Three electrons on a sphere

Three electrons move on a continuous sphere of radius R = 0.5 bohr. In units of R and ħ²/mR², and with angular momenta l, H = Σ½lᵢ² + ΣV over three pairs, with V = 0.5/r along the chord r. E is the lowest level of symmetry ⁴F°.

Bounds are rounded outwards (lower ones down, upper ones up). Gaps come from the printed numbers.

Shells l = 0, 1, 2, 3, … have energies 0, 1, 3, 6, … This symmetry first occurs in the configuration spd, and has 1, 1, 1, 1, 1, 2, 1, … multiplets at kinetic energies 4, 7, 8, 9, 11, 12, 13, … So r ≤ 2 gives E ≥ 4 + 3 × 0.25 = 4.75.

In Legendre polynomials 1/r = ΣPₖ and r = 4/3 − (4/5)P₁ − (4/21)P₂ − (4/45)P₃ − … By exchange symmetry and angular momentum J, that state and the first of some other symmetries have these numbers of pairs.
pair | J | ⟨1/r⟩ = ⟨P₀⟩ + ⟨P₁⟩ + … | ⟨r⟩ | ⁴F° | ⁴D° | ⁴P° | ²D°
sp, antisymmetric | 1 | 1 − 1/3 = 2/3 | 8/5 | 1 | 1 | 1 | 0
sd, antisymmetric | 2 | 1 + 0 − 1/5 = 4/5 | 48/35 | 1 | 1 | 1 | 0
p², antisymmetric | 1 | 1 + 0 − 1/5 = 4/5 | 48/35 | 0 | 0 | 0 | 3/2
p², symmetric | 2 | 1 + 0 + 1/25 = 26/25 | 232/175 | 0 | 0 | 0 | 3/2
pd, antisymmetric | 1 | 1 − 1/15 + 1/5 − 9/35 = 92/105 | 48/35 | 0 | 0 | 1 | 0
pd, antisymmetric | 2 | 1 + 1/5 − 1/5 − 3/35 = 32/35 | 128/105 | 0 | 1 | 0 | 0
pd, antisymmetric | 3 | 1 − 2/5 + 2/35 − 3/245 = 158/245 | 1208/735 | 1 | 0 | 0 | 0
For ⁴F°, first order is 4 + 0.5 × (0.6667 + 0.8000 + 0.6449), so E ≤ 5.056. Bazley's V ≥ Π(ΠV⁻¹Π)⁻¹Π, with Π projecting on this configuration, puts 1/⟨r⟩ for ⟨1/r⟩, giving 4 + 0.5 × (0.6250 + 0.7292 + 0.6084) ≈ 4.981. The untouched levels start at 7, so E ≥ 4.981.

Projecting V + c on all products under a kinetic cut leaves the others above cut − 3c. For example 1/(V + 13.3) ≈ 0.0726 − 0.00234P₁ − 0.00215P₂ − 0.00199P₃ − … Against Rayleigh–Ritz there, relative to the Coulomb shift 1.05:
cut | multiplets | c | lower | upper | gap | time
8 | 2 | 0.9 | 5.034 | 5.055 | 2.0% | 10 ms
12 | 5 | 2.3 | 5.0458 | 5.0503 | 0.43% | 30 ms
19 | 14 | 4.6 | 5.0482 | 5.0495 | 0.12% | 60 ms
28 | 32 | 7.6 | 5.04880 | 5.04930 | 0.048% | 0.26 s
45 | 71 | 13.3 | 5.04906 | 5.04923 | 0.016% | 4.0 s (with set-up for all rows)
At the last cut c = 0 would give 5.04802. Altogether 5.04906 ≤ E ≤ 5.04923. In the trial state's main configurations, the projected (and trial) state has weight 0.999 (0.999) in spd, and its pairs average P₁ ≈ −0.258 (−0.258), P₂ ≈ −0.048 (−0.048) and P₃ ≈ 0.0001 (0.0001).

The same method encloses those other symmetries' lowest levels.
symmetry | first in | first order | lowest level | against E
⁴D° | spd | 4 + 0.5 × (0.6667 + 0.8000 + 0.9143) ≈ 5.191 | [5.17785, 5.17820] | 0.12862 to 0.12914 above
⁴P° | spd | 4 + 0.5 × (0.6667 + 0.8000 + 0.8762) ≈ 5.171 | [5.16147, 5.16196] | 0.11224 to 0.11290 above
²D° | p³ | 3 + 0.5 × (1.2000 + 1.5600) ≈ 4.380 | [4.2636, 4.2705] | 0.77856 to 0.78563 below